Which solvable potential comes closest to a string-breaking potential for charmonium?

In the continuum in three dimensions, H = −0.625∇² + V(r), in GeV and GeV⁻¹, for two quarks of mass 1.6, with V(r) = −0.5/r + 4(1 − e^(−0.05r)). With n radial nodes, bound the levels (n = 0, ℓ = 3), (n = 1, ℓ = 2), (n = 0, ℓ = 4) and (n = 0, ℓ = 6) by pointwise comparison with solvable potentials. Errors, in brackets, are relative to the binding energy below V(∞) = 4.

Bounds are rounded outwards (lower ones down, upper ones up). Errors and the gap come from the printed numbers.

Let U be V plus the centrifugal term. If U − W ≥ c everywhere, min–max puts each level above c plus W's level, and U − W ≤ c puts it below. Each c is proved in interval arithmetic, for rounded parameters. Only some of the forms tried are listed. On each side the last is the best, leaving aside any that barely improves on a simpler one. Errors are measured from the middle of the node count's interval.

For n = 0, ℓ = 3, U = −0.5/r + 4(1 − e^(−0.05r)) + 7.5/r², and a validated node count gives 1.24653 < E < 1.24654.
- The Coulomb form, W = 0.625[s(s − 1)/r² − b/r], has the level 0.625[−b²/(2n + 2s)²]. With s = 4 and b = 6.64: W = 7.5/r² − 4.15/r and U − W ≥ 1.6138, tightest at r ≈ 4.8. Adding 0.625[−(6.64/8)²] ≈ −0.4306 gives E ≥ 1.183 (2.3%).
- The Pöschl–Teller form, W = 0.625[α²s(s − 1)/sinh²(αr) − α²b(b + 1) sech²(αr)], has the level 0.625[−α²(b − s − 2n)²] if b > s + 2n. With α = 0.13, s = 3.64 and b = 11.5: W = 0.1015014/sinh²(0.13r) − 1.518359375 sech²(0.13r) and U − W ≥ 1.89637, tightest at r ≈ 3.4 and 6.2. Adding 0.625[−(0.13·7.86)²] ≈ −0.65255 gives E ≥ 1.2438 (0.099%).
- From below, the search found no gain from moving s away from 4 in the Coulomb form.
- The oscillator form, W = 0.625[s(s − 1)/r² + b²r²], has the level 0.625[b(4n + 2s + 1)]. With s = 4 and b = 0.16: W = 7.5/r² + 0.016r² and U − W ≤ 0.3875, tightest at r ≈ 5.3. Adding 0.625[0.16·9] ≈ 0.9000 gives E ≤ 1.288 (1.5%).
- Pöschl–Teller, with α = 0.074, s = 4 and b = 32.3: W = 0.04107/sinh²(0.074r) − 3.681206775 sech²(0.074r) and U − W ≤ 4.0187, tightest at r ≈ 5.2. Adding 0.625[−(0.074·28.3)²] ≈ −2.7410 gives E ≤ 1.278 (1.1%).
- The trigonometric Rosen–Morse form, W = 0.625[s(s − 1)α²/sin²(αr) − bα cot(αr)], has the level 0.625[−b²/(2n + 2s)² + α²(n + s)²] inside a wall at π/α. With α = 0.18, s = 4.98 and b = 7.33: W = 0.4013631/sin²(0.18r) − 0.824625 cot(0.18r) and U − W ≤ 1.0866, tightest at r ≈ 3.6 and 6.3. Adding 0.625[0.8964² − (7.33/9.96)²] ≈ 0.16370 gives E ≤ 1.2503 (0.14%).
- From above, the search found no gain from moving s away from 4 in the oscillator form.
The gap is 0.24%. This is how far the two best curves lie from U:
r | 2.7 | 3.8 | 5.1 | 6.6 | 8.3
probability inside r | 2% | 16% | 50% | 85% | 98%
Pöschl–Teller, below | 0.00719 | 0.00064 | 0.00137 | 0.00033 | 0.01488
trigonometric Rosen–Morse, above | 0.01646 | 0.00036 | 0.00145 | 0.00027 | 0.01962

For n = 1, ℓ = 2, U = −0.5/r + 4(1 − e^(−0.05r)) + 3.75/r², and a validated node count gives 1.37172 < E < 1.37173.
- Coulomb, with s = 3 and b = 6.67: W = 3.75/r² − 4.16875/r and U − W ≥ 1.617, tightest at r ≈ 4.8. Adding 0.625[−(6.67/8)²] ≈ −0.434 gives E ≥ 1.18 (7.3%).
- Pöschl–Teller, with α = 0.13, s = 2.64 and b = 12: W = 0.0457314/sinh²(0.13r) − 1.64775 sech²(0.13r) and U − W ≥ 1.93413, tightest at r ≈ 7.4. Adding 0.625[−(0.13·7.36)²] ≈ −0.57217 gives E ≥ 1.3619 (0.37%).
- Oscillator, with s = 3 and b = 0.143: W = 3.75/r² + 0.012780625r² and U − W ≤ 0.495, tightest at r ≈ 6.2. Adding 0.625[0.143·11] ≈ 0.983 gives E ≤ 1.48 (4.1%).
- Pöschl–Teller, with α = 0.068, s = 3 and b = 34.7: W = 0.01734/sinh²(0.068r) − 3.5801031 sech²(0.068r) and U − W ≤ 4.0036, tightest at r ≈ 6.1 and ∞. Adding 0.625[−(0.068·29.7)²] ≈ −2.5492 gives E ≤ 1.455 (3.2%).
- Trigonometric Rosen–Morse, with α = 0.19, s = 3.9 and b = 6.28: W = 0.255181875/sin²(0.19r) − 0.74575 cot(0.19r) and U − W ≤ 1.1001, tightest at r ≈ 2.5 and 7.4. Adding 0.625[0.931² − (6.28/9.8)²] ≈ 0.2851 gives E ≤ 1.386 (0.54%).

For n = 0, ℓ = 4, U = −0.5/r + 4(1 − e^(−0.05r)) + 12.5/r², and a validated node count gives 1.44114 < E < 1.44115.
- Coulomb, with s = 5 and b = 8.73: W = 12.5/r² − 5.45625/r and U − W ≥ 1.8614, tightest at r ≈ 5.7. Adding 0.625[−(8.73/10)²] ≈ −0.4763 gives E ≥ 1.385 (2.2%).
- Pöschl–Teller, with α = 0.11, s = 4.56 and b = 14.3: W = 0.1227666/sinh²(0.11r) − 1.654599375 sech²(0.11r) and U − W ≥ 2.15636, tightest at r ≈ 7.3. Adding 0.625[−(0.11·9.74)²] ≈ −0.71744 gives E ≥ 1.4389 (0.088%).
- Oscillator, with s = 5 and b = 0.143: W = 12.5/r² + 0.012780625r² and U − W ≤ 0.4943, tightest at r ≈ 6.2. Adding 0.625[0.143·11] ≈ 0.9831 gives E ≤ 1.478 (1.4%).
- Pöschl–Teller, with α = 0.068, s = 5 and b = 34.7: W = 0.0578/sinh²(0.068r) − 3.5801031 sech²(0.068r) and U − W ≤ 4.0167, tightest at r ≈ 6.0. Adding 0.625[−(0.068·29.7)²] ≈ −2.5492 gives E ≤ 1.468 (1.0%).
- Trigonometric Rosen–Morse, with α = 0.15, s = 6.23 and b = 9.74: W = 0.45819703125/sin²(0.15r) − 0.913125 cot(0.15r) and U − W ≤ 1.27996, tightest at r ≈ 7.4. Adding 0.625[0.9345² − (9.74/12.46)²] ≈ 0.16390 gives E ≤ 1.4439 (0.11%).

For n = 0, ℓ = 6, U = −0.5/r + 4(1 − e^(−0.05r)) + 26.25/r², and a validated node count gives 1.77426 < E < 1.77427.
- Coulomb, with s = 7 and b = 13.1: W = 26.25/r² − 8.1875/r and U − W ≥ 2.2758, tightest at r ≈ 7.5. Adding 0.625[−(13.1/14)²] ≈ −0.5472 gives E ≥ 1.728 (2.1%).
- Pöschl–Teller, with α = 0.086, s = 6.38 and b = 19.5: W = 0.158664539/sinh²(0.086r) − 1.847844375 sech²(0.086r) and U − W ≥ 2.56845, tightest at r ≈ 6.0. Adding 0.625[−(0.086·13.12)²] ≈ −0.79569 gives E ≥ 1.7727 (0.070%).
- Oscillator, with s = 7 and b = 0.121: W = 26.25/r² + 0.009150625r² and U − W ≤ 0.671, tightest at r ≈ 7.8. Adding 0.625[0.121·15] ≈ 1.1344 gives E ≤ 1.806 (1.4%).
- Pöschl–Teller, with α = 0.06, s = 7 and b = 38.4: W = 0.0945/sinh²(0.06r) − 3.40416 sech²(0.06r) and U − W ≤ 4.0132, tightest at r ≈ 7.8. Adding 0.625[−(0.06·31.4)²] ≈ −2.2184 gives E ≤ 1.795 (0.93%).
- Trigonometric Rosen–Morse, with α = 0.11, s = 8.86 and b = 15.7: W = 0.526649475/sin²(0.11r) − 1.079375 cot(0.11r) and U − W ≤ 1.67305, tightest at r ≈ 9.4. Adding 0.625[0.9746² − (15.7/17.72)²] ≈ 0.10303 gives E ≤ 1.7761 (0.082%).

By these comparisons, the step from (n = 0, ℓ = 3) up to (n = 1, ℓ = 2) is between 0.111 and 0.143, which proves their order.